Bounds along a uniform stretch of OB¹¹⁺

Two electrons move in the continuum around fixed nuclei: O and B are a distance R apart. In atomic units Ĥ = h₁ + h₂ + 1/r₁₂ + 40/R, with h = −∇²/2 − 8/r_O − 5/r_B, and the last term of Ĥ is the Coulomb energy among the centres. The point group is C∞v, of whose rotations about the z axis only multiples of 45° are used to sort the states. Enclose the lowest singlet and triplet at R = 0.3, 0.5 and 1, and the two-electron levels between those sizes.

Bounds are rounded outwards (lower ones down, upper ones up), with a²L rounded down and the tangents' coefficients up. Gaps come from the printed numbers.

Certified lower bounds on the lowest few levels of h are:

R | 1σ | 2σ | 3σ | 1π
0.3 | −49.937 | −26.917 | −15.775 | −18.367
0.5 | −42.362 | −26.507 | −13.869 | −16.228
1 | −37.039 | −20.740 | −13.339 | −12.864

The electrons' repulsion is positive, so filling those levels gives a lower bound, called bare. Bazley's bound restores part of the repulsion, by the Cauchy–Schwarz inequality 1/r₁₂ ≥ (Q r₁₂ Q)⁻¹ on a set Q of orbital pairs. Correlated Gaussians give the upper bound. If that lies below Bazley's bound ρ on the next level of the same symmetry (or a later one, if several are treated together), their residual, weighted by the inverse kinetic energy, gives a third lower bound (Temple and Lehmann). The lowest singlet has no node and so is totally symmetric, while for other spins the lower bounds are taken over every symmetry and Gaussians are tried in the likeliest. The leading configurations' weights are uncertified. These first tables omit the Coulomb energy among the centres, and give in brackets the gap to the upper bound as a share of the trial function's mean electron repulsion W.

R | lowest singlet found | W | bare | Bazley | ρ | best enclosure
0.3 | ¹Σ⁺ (1σ)² over 99% | 4.667 | −99.874 | −95.466 (8.6%) | −73.28 | [−95.0627613, −95.0627203] (0.00088%)
0.5 | ¹Σ⁺ (1σ)² 99% | 4.485 | −84.724 | −80.514 (10%) | −66.36 | [−80.0481081, −80.0480539] (0.0012%)
1 | ¹Σ⁺ (1σ)² over 99% | 4.678 | −74.078 | −69.755 (12%) | −56.69 | [−69.1951987, −69.1951492] (0.0011%)

R | lowest triplet found | W | bare | Bazley | ρ | best enclosure
0.3 | ³Σ⁺ 1σ 2σ over 99% | 2.571 | −76.854 | −74.303 (2.3%) | −63.95 | [−74.243830, −74.243517] (0.012%)
0.5 | ³Σ⁺ 1σ 2σ over 99% | 1.988 | −68.869 | −66.889 (2.0%) | −54.59 | [−66.848828, −66.848682] (0.0073%)
1 | ³Σ⁺ 1σ 2σ over 99% | 1.069 | −57.779 | −56.704 (2.7%) | −48.74 | [−56.675585, −56.675445] (0.013%)

R | triplet − singlet with Bazley's bounds | with the best
0.3 | [20.7597203, 21.222483] | [20.8188903, 20.8192443]
0.5 | [13.1590539, 13.665318] | [13.1992259, 13.1994261]
1 | [12.4911492, 13.079555] | [12.5195642, 12.5197537]

Scaling lengths by R turns R²Ĥ into a kinetic energy plus R times a fixed potential, so for the total energy R²E is concave. At each size a, adding the centres' unrounded energy gives totals L ≤ E ≤ U. Chords of a²L bound R²E from below, and the trial function, of kinetic energy T, gives the tangent a²T + a(U − T)R from above. U is raised by 0.0001, which covers the rounding of T for R ≥ a/2.

a | singlet [L, U] | T | a²L | tangent | halfway to the next size
0.3 | [38.2705, 38.2708] | 60.5247 | 3.4443 | 5.4473 − 6.6761R | E(0.4) ∈ [10.7, 17.4]
0.5 | [−0.0482, −0.0479] | 56.8871 | −0.0121 | 14.2218 − 28.4675R | E(0.75) ∈ [−26, −12]
1 | [−29.1952, −29.1950] | 59.0210 | −29.1952 | 59.0210 − 88.2160R | —

a | triplet [L, U] | T | a²L | tangent | halfway to the next size
0.3 | [59.0895, 59.0900] | 60.7457 | 5.3180 | 5.4672 − 0.4967R | E(0.4) ∈ [26.8, 32.5]
0.5 | [13.1511, 13.1515] | 51.3932 | 3.2877 | 12.8483 − 19.1208R | E(0.75) ∈ [−12.0, −2.6]
1 | [−16.6756, −16.6753] | 44.3608 | −16.6756 | 44.3608 − 61.0361R | —